An exciton in an anisotropic sheet

The reduced masses along x and y are 1 and 4/3. In effective atomic units H = ½p_x² + 0.375p_y² − 1/r. Enclose E, the third level with even parity under x → −x and odd parity under y → −y, in the 2D continuum.

Bounds are rounded outwards (lower ones down, upper ones up), and each ε up to which W ≥ 0 is proved is rounded down. Gaps and percentages come from the printed numbers.

Lowering every inverse mass to 0.75 leaves a Coulomb level with n = 7/2, so E ≥ −1/(2·0.75·3.5²) ≥ −0.05443.

To prove E ≥ ε, show that H − ε has at most two negative eigenvalues. For a share t of the kinetic energy, write H − ε = [t(p² + λ²)/2 − 1/r] + W. The bracket is diagonal in the Sturmians, which are Coulomb functions with the common exponent λ and ⟨1/r⟩ = 1. Its entries are tλn − 1, with n = radial nodes + |m| + ½, so only the first few are negative. W is a sum of squares ‖Xψ‖². Projecting each Xψ on a few Sturmians can only lower it, and leaves a finite matrix (Bazley–Fox).

Take t = 0.75, λ = 0.38 and ε = −0.05416, so that W = 0.125p_x² + 0.00001. Drop the last term, which is positive. Let c₁ to c₁₂ be ψ's coefficients on (n, abs(m)) = (3/2, 1), (5/2, 1), (7/2, 1), (7/2, 3), (9/2, 1), (9/2, 3), (11/2, 1), (11/2, 3), (11/2, 5), (13/2, 1), (13/2, 3), (13/2, 5). The bracket is nonnegative on all others, and on these it gives
  −0.5725c₁² − 0.2875c₂² − 0.0025c₃² − 0.0025c₄² + 0.2825c₅² + 0.2825c₆² + 0.5675c₇² + 0.5675c₈² + 0.5675c₉² + 0.8525c₁₀² + 0.8525c₁₁² + 0.8525c₁₂².
Projected on n ≤ 11/2, the term in p_x² adds
  0.01756(c₁ + (65√3/207)c₂ − (7√6/207)c₃ − 1.497c₄ − (√10/23)c₅ − (2√70/23)c₆ − 0.2058c₇ − 0.4446c₈ − (5√21/207)c₁₀ − (√210/69)c₁₁)²
  + 0.02237(c₂ + (11√2/26)c₃ + 0.1545c₄ − (3√30/65)c₅ − (6√210/65)c₆ − (11√5/65)c₇ − 0.8175c₈ − (√7/13)c₁₀ − (3√70/65)c₁₁)²
  + 0.02512(c₃ + (√15/15)c₄ + (7√15/55)c₅ + (√105/55)c₆ − (√10/5)c₇ − (2√105/15)c₈ − (√14/11)c₁₀ − (6√35/55)c₁₁)²
  + 0.04064(c₄ + (9√7/77)c₆ − (√7/14)c₈ − (3√35/14)c₉ − (3√21/154)c₁₁ − 0.3822c₁₂)²
  + 0.02267(c₅ + (√7/7)c₆ − (√210/21)c₁₀ − (2√21/7)c₁₁)²
  + 0.03886(c₆ − (√3/6)c₁₁ − (√55/6)c₁₂)².
The sum has the diagonal −0.555, −0.260, 0.0307, 0.0797, 0.313, 0.379, 0.581, 0.634, 0.633, 0.867, 0.909, 0.918. Eliminating c₁₂ down to c₁ gives the pivots 0.918, 0.909, 0.866, 0.632, 0.633, 0.580, 0.374, 0.310, 0.073, 0.024, −0.270, −0.564. With only two negative pivots, E ≥ −0.05416.

Now every square is projected on n ≤ N + 1 and abs(m) ≤ max abs(m) + 1. The upper bound is Rayleigh–Ritz's on n ≤ N, with its own λ, and both are checked in interval arithmetic.
N | max abs(m) | functions | λ | t | lower | upper | gap/binding | seconds, given λ
7/2 | 3 | 4 | 0.35 | 0.75 | −0.0527 | −0.05046 | 0.044 | 0.05
11/2 | 5 | 9 | 0.35 | 0.74 | −0.05150 | −0.050879 | 0.012 | 0.06
15/2 | 7 | 16 | 0.35 | 0.74 | −0.05116 | −0.050935 | 0.0044 | 0.06
21/2 | 10 | 30 | 0.35 | 0.74 | −0.051014 | −0.0509447 | 0.0014 | 0.06
29/2 | 11 | 54 | 0.35 | 0.74 | −0.050969 | −0.0509464 | 4.4e-4 | 0.07
41/2 | 13 | 98 | 0.35 | 0.74 | −0.0509529 | −0.05094670 | 1.2e-4 | 0.07
57/2 | 16 | 168 | 0.35 | 0.74 | −0.0509486 | −0.05094672 | 3.7e-5 | 0.1
81/2 | 20 | 310 | 0.35 | 0.74 | −0.05094720 | −0.05094672 | 9.4e-6 | 0.3
113/2 | 25 | 572 | 0.35 | 0.74 | −0.05094686 | −0.05094672 | 2.7e-6 | 1
The binding energy obeys 0.05094672 ≤ −E ≤ 0.05094686, and relative gaps use its lower end. The earlier lower bounds fall short of the best upper one by 6.8% (heaviest mass) and 6.3% (the worked projection).

At N = 57/2 and ε = −0.0509486, W = 0.13p_x² + 0.005p_y² + 0.0056236. Without the term in p_x², the bound is −0.0549; without p_y², the bound is −0.05149.

Keeping only the lowest angular momenta, at N = 57/2 and the same λ, with t searched afresh:
max abs(m) | its weight in ψ at N = 113/2 (uncertified) | lower | upper
1 | 0.9315 | −0.100 | −0.0502
3 | 0.0679 | −0.0509547 | −0.050922
5 | 5.2e-4 | −0.0509486 | −0.05094654
7 | 2.4e-6 | −0.0509486 | −0.05094672
9 | 9.5e-9 | −0.0509486 | −0.05094672

At N = 57/2 and λ = 0.35, a small t leaves more Sturmians with tλn < 1, and a large t makes W ≥ 0 fail sooner:
t | 1/(tλ) | W ≥ 0 is proved up to ε = | lower
0.07 | 40.8 | −0.00429 | none found
0.2 | 14.3 | −0.01225 | −0.050964
0.4 | 7.14 | −0.02450 | −0.0509560
0.74 | 3.86 | −0.04533 | −0.0509486

The best Ritz function's moments (uncertified) are ⟨1/r⟩ ≈ 0.102, ⟨x²⟩ ≈ 42.8, ⟨y²⟩ ≈ 187, ⟨p_x²⟩ ≈ 0.0230 and ⟨p_y²⟩ ≈ 0.105.

Other levels, bounded the same way:
sector | level | lower | upper | level − E ≥ | ≤
even in x, even in y | 1 | −2.30499 | −2.30468 | −2.25405 | −2.25373
odd in x, even in y | 1 | −0.238216 | −0.238192 | −0.187270 | −0.187245
odd in x, odd in y | 1 | −0.092016 | −0.092014 | −0.041070 | −0.041067
even in x, odd in y | 1 | −0.275029 | −0.275026 | −0.224083 | −0.224079

Varying the mass along y:
mass along y | binding at least | at most
0.4 | 0.024672 | 0.024674
14/15 | 0.039462 | 0.039467
4/3 | 0.050946 | 0.050947
28/15 | 0.066130 | 0.066131